The magnetization curve of a spin-½ Heisenberg branched chain with four sites and two pendant spins per cell

Each cell n ∈ ℤ has spins aₙ, bₙ, cₙ and dₙ of length ½ (ħ = 1), and

H = H₀ − h Sᶻ_total, with H₀ = Σₙ [aₙ·bₙ + bₙ·cₙ + bₙ·dₙ + dₙ·bₙ₊₁].

Bound M, the ground state's Sᶻ per cell, for h ≥ 0.

Bounds on energies, M and h are rounded outwards (lower ones down, upper ones up). Widths come from the printed bounds.

Let e(h) be the ground-state energy per cell. At h = 1.75, the translates of

K = a₂·b₂ + 0.25 b₁·c₁ + 0.75 b₂·c₂ + 0.75 b₁·d₁ + 0.25 b₂·d₂ + d₁·b₂ − 1.75 aᶻ₂ − 0.5 bᶻ₁ − 1.25 bᶻ₂ − 0.5 cᶻ₁ − 1.25 cᶻ₂ − 1.75 dᶻ₁

add up to H. The lowest sectors of K begin at −3.124 for total Sᶻ = ½ (35 states), −3.238 for 3/2 (21), −3.183 for 5/2 (7) and −2.5 for 7/2 (1). So e(1.75) ≥ −3.238.

Below, L ≤ e comes in the same way from clusters of up to ten spins, with the best added operator that cancels between translates. These are separate certificates, which are not printed, and L(1.75) = −3.2187 improves on the bound from K. A matrix-product state with ⟨H₀⟩ ≤ ε and magnetization m (both rounded safely) gives e ≤ U = ε − hm, rounded up. Reversing all spins shows that M ≥ 0 for h > 0. A ground state at h is a trial state at h′, so (h′ − h)M ≤ U(h) − L(h′), and the best h′ on each side gives the last column. A cluster certificate proves M = 2 for h > 2.781.

h | ε | m | U | L | proved M
0 | −1.467 | 1 | −1.467 | −1.4694 | within ±1.01
0.25 | −1.467 | 1 | −1.717 | −1.7187 | 0.990 to 1.002
0.5 | −1.467 | 1 | −1.967 | −1.9685 | 0.9952 to 1.0014
0.75 | −1.467 | 1 | −2.217 | −2.2183 | 0.9968 to 1.0017
1 | −1.467 | 1 | −2.467 | −2.4683 | 0.9977 to 1.0023
1.25 | −1.467 | 1 | −2.717 | −2.7183 | 0.9983 to 1.0032
1.5 | −1.467 | 1 | −2.967 | −2.9684 | 0.9986 to 1.0048
1.75 | −1.467 | 1 | −3.217 | −3.2187 | 0.998 to 1.010
2 | −1.467 | 1 | −3.467 | −3.4694 | 0.99 to 1.19
2.25 | −0.8583 | 1.2825 | −3.7439 | −3.763 | 1.09 to 1.46
2.5 | −0.3288 | 1.5057 | −4.093 | −4.108 | 1.32 to 1.68
2.75 | 0.5269 | 1.8292 | −4.5034 | −4.5113 | 1.58 to 1.99
3 | 1 | 2 | −5 | −5 | 2

The trial energy −1.467 − h exceeds L(0) by at most 0.0024 and L(2) by at most 0.0024, so 1 − 0.0024/h ≤ M ≤ 1 + 0.0024/(2 − h) in between. For 0.5 ≤ h ≤ 1.5, this keeps M within 0.9952 to 1.0048, where 1 is 1/2 of saturation. The trial state at h = 0 has, averaged over n, ⟨aᶻₙ⟩ = 0.442, ⟨bᶻₙ⟩ = −0.309, ⟨cᶻₙ⟩ = 0.442, ⟨dᶻₙ⟩ = 0.425, ⟨aₙ·bₙ⟩ = −0.399, ⟨bₙ·cₙ⟩ = −0.399, ⟨bₙ·dₙ⟩ = −0.335 and ⟨dₙ·bₙ₊₁⟩ = −0.335.

At h = 1, the rows 0.25 and 1.75 give (−1.7187 + 2.467)/0.75 ≤ M ≤ (−2.467 + 3.2187)/0.75. That interval depends on the cluster (a run of sites in the order a₁, b₁, c₁, d₁, a₂, …) as follows. The row b₁…d₂ beats the −3.238 of K on the same cluster, because K has only simple weights and no other added operator.

best of up to three clusters of each length, by the sum of both L | L(0.25) | L(1.75) | M(1) | width, as a part of saturation | time
d₁…d₂ | −1.764 | −3.383 | 0.93 to 1.23 | 15% | 0.08 s
c₁…d₂ | −1.74 | −3.359 | 0.96 to 1.19 | 12% | 0.2 s
b₁…d₂ | −1.732 | −3.23 | 0.980 to 1.018 | 1.9% | 0.3 s
a₁…d₂ | −1.729 | −3.229 | 0.984 to 1.016 | 1.6% | 0.5 s
b₁…b₃ | −1.7223 | −3.2199 | 0.992 to 1.004 | 0.60% | 2 s
first table (up to 10 spins) | −1.7187 | −3.2187 | 0.9977 to 1.0023 | 0.23% | 10 s

The rounded table can't prove an exactly flat plateau, but it limits how wide one can be. A state of magnetization M has ⟨H₀⟩ ≥ L + hM for every row of the first table. To be a ground state it must lie at or below every trial energy, which is possible only between the fields listed here for chosen values of M.

M | ⟨H₀⟩ ≥ | lowest h | highest h
0 | −1.4694 | 0 | (−1.467 + 1.4694)/1 ≤ 0.01
1 | −1.4683 | 0 | (−0.8583 + 1.4683)/(1.2825 − 1) ≤ 2.16